Six spin-polarized electrons on Haldane's sphere at 2l = 13 with softened Coulomb repulsion in graphene's n = 1 level

N = 6 spin-polarized electrons share the 14 orbitals of one Landau level on a sphere, a finite shell with l = 13/2. That is the value 2l = 2 N + 1 of the anti-Pfaffian ν = 1/2 state. With n_m the number of pairs of angular momentum 2l − m (m odd), and Haldane's pseudopotentials V_m as coefficients,
H = 0.2606 n₁ + 0.2312 n₃ + 0.2116 n₅ + 0.1987 n₇ + 0.1904 n₉ + 0.1855 n₁₁ + 0.1835 n₁₃.
These are the rounded values for 1/√(r² + 9) (in units of e²/εℓ) in graphene's n = 1 level (equal parts of n = 0 and n = 1), with r the chord in magnetic lengths ℓ and radius √6. There is no neutralizing background. Bound the ground-state energy E.

Bounds are rounded outwards (lower ones down, upper ones up), and the certificate's constant down. Gaps come from the printed numbers, and the shares of the excess are rounded to sum to 100%.

The 7 numbers n_m ≥ 0 sum to 15. Spread evenly over the pair states they give 3.3585, the mean energy of all 3,003 states. The occupations 11000000111100 of the L_z orbitals give E ≤ 3.2817. An unrestricted determinant (0.1 s) gives E ≤ 3.2748. The best vector in 151 occupation states (20 ms) gives E ≤ 3.2510. Gaps to the best upper bound are given as shares of the 0.1075 gained below that mean.

Minimizing ⟨H⟩ over mean n_m, under conditions that every state obeys, bounds E from below. The rank-k density multipole has the square G_k = 6 + 2 Σ R_k(m) n_m ≥ 0, where the 6j symbol in R_k(m) = 14(−1)^m{13/2 13/2 13−m; 13/2 13/2 k} makes it a polynomial in x = (13 − m)(14 − m)/97.5 − 1: R₁ = x, R₂ = (195 x² + 2 x − 65)/128.
With G₁ alone, the minimum 3.2204 has n₃ = 45/19 and n₅ = 240/19, where R₁ ≈ 0.128, −0.262 and G₁ = 0. Dually, with rounded multipliers, every V_m ≥ 0.2247 + 0.0503 R₁, and Σ R_k n_m ≥ −3, so E ≥ 15·0.2247 − 3·0.0503 ≥ 3.2196.
With G₁ and G₂ alone, the minimum 3.2438 has n₃ ≈ 7.28, n₅ = 195/38 and n₁₃ = 57/22, where R₂ ≈ −0.481, −0.408, 1.000 and G₁ = G₂ = 0. Dually, again with rounded multipliers, every V_m ≥ 0.2279 + 0.0516 R₁ + 0.0071 R₂, so E ≥ 15·0.2279 − 3·0.0587 ≥ 3.2424.
With G₁, …, G₁₀ alone, the minimum 3.2440 has n₃ ≈ 7.45, n₅ ≈ 4.71, n₁₁ ≈ 1.83 and n₁₃ ≈ 1.00, where R₉ ≈ −0.197, −0.306, 0.500, −1.000 and G₁ = G₂ = G₉ = 0.
Each row gives the bound, and the multipole that its minimum violates most, both from unrounded n_m.
conditions | E ≥ | gap | worst multipole | time
G_k, k ≤ 1 | 3.2204 | 28% | G₂ = −6.6 | <1 ms
G_k, k ≤ 2 | 3.2438 | 6.7% | G₉ = −5.2 | <1 ms
G_k, k ≤ 3 | 3.2438 | 6.7% | G₉ = −5.2 | <1 ms
G_k, k ≤ 4 | 3.2438 | 6.7% | G₉ = −5.2 | <1 ms
G_k, k ≤ 5 | 3.2438 | 6.7% | G₉ = −5.2 | <1 ms
G_k, k ≤ 6 | 3.2438 | 6.7% | G₉ = −5.2 | <1 ms
G_k, k ≤ 8 | 3.2438 | 6.7% | G₉ = −4.0 | <1 ms
G_k, k ≤ 10 | 3.2440 | 6.5% | all ≥ 0 | 1 ms
Onsager's choice, subtracting the potential's own multipole expansion, gives 3.2424 (gap 8.0%).

A rounded certificate for the full linear program subtracts
0.0258 G₁ + 0.00357 G₂ + 0.00004 G₉
from H, leaving the constant −0.176460 and pair energies ≥ 0.228030. So E ≥ 15·0.228030 − 0.176460 ≥ 3.2439. The best trial state's excess of 0.0071 over that sits, by unrounded values, in G₂ (64%), n₁ (27%), n₇ (4%) and n₉ (3%), with the other 2% in smaller terms. The unrounded certificate, which isn't printed, proves the stronger 3.2440.

For cubic O, O†O + OO† has no three-body part, so it constrains the n_m too. Its positivity for O = a†a†a† (T1: 15 blocks up to 2×2, 20 ms) gives 3.2449 (gap 5.7%). Adding O = a†a†a (T2: 19 blocks up to 7×7, 40 ms) gives 3.2478 (gap 3.0%). In all, 3.2478 ≤ E ≤ 3.2510, with the lower bound from the run with T2, whose own certificate isn't printed.

The mean n_m at each optimum, and the structure factor from all the unrounded n_m (uncertified):
m | x | spread evenly | linear program | + T1, T2 | best trial
1 | 0.60 | 4.12 | 0 | 0.79 | 1.49
3 | 0.13 | 3.46 | 7.45 | 6.26 | 4.41
5 | −0.26 | 2.80 | 4.71 | 3.38 | 4.93
7 | −0.57 | 2.14 | 0 | 1.90 | 1.71
9 | −0.79 | 1.48 | 0 | 1.48 | 0.95
11 | −0.94 | 0.82 | 1.83 | 0.98 | 1.19
13 | −1.00 | 0.16 | 1.00 | 0.21 | 0.32
G_k/6 for k = 1, …, 12, linear program: 0, 0, 0.26, 2.63, 0.80, 1.05, 0.46, 0.38, 0, 0.31, 0.55, 1.30.
+ T1, T2: 0.00, 0.09, 0.79, 1.54, 1.27, 0.80, 0.50, 0.36, 0.37, 0.48, 0.60, 0.64.
Best trial: 0.00, 0.21, 0.92, 1.48, 0.66, 0.82, 0.84, 0.60, 0.37, 0.30, 0.52, 0.76.

Adding ⟨H⟩ ≤ 3.251 and extremizing each quantity proves that every ground state has 0.53 ≤ ⟨n₁⟩ ≤ 2.05, 2.90 ≤ ⟨n₃⟩ ≤ 7.36, 4.64 ≤ ⟨G₄⟩ ≤ 12.35 and G₁ ≤ 0.128. As L(L + 1) = 48.75 G₁, its angular momentum is L ≤ 2, out of a possible 24.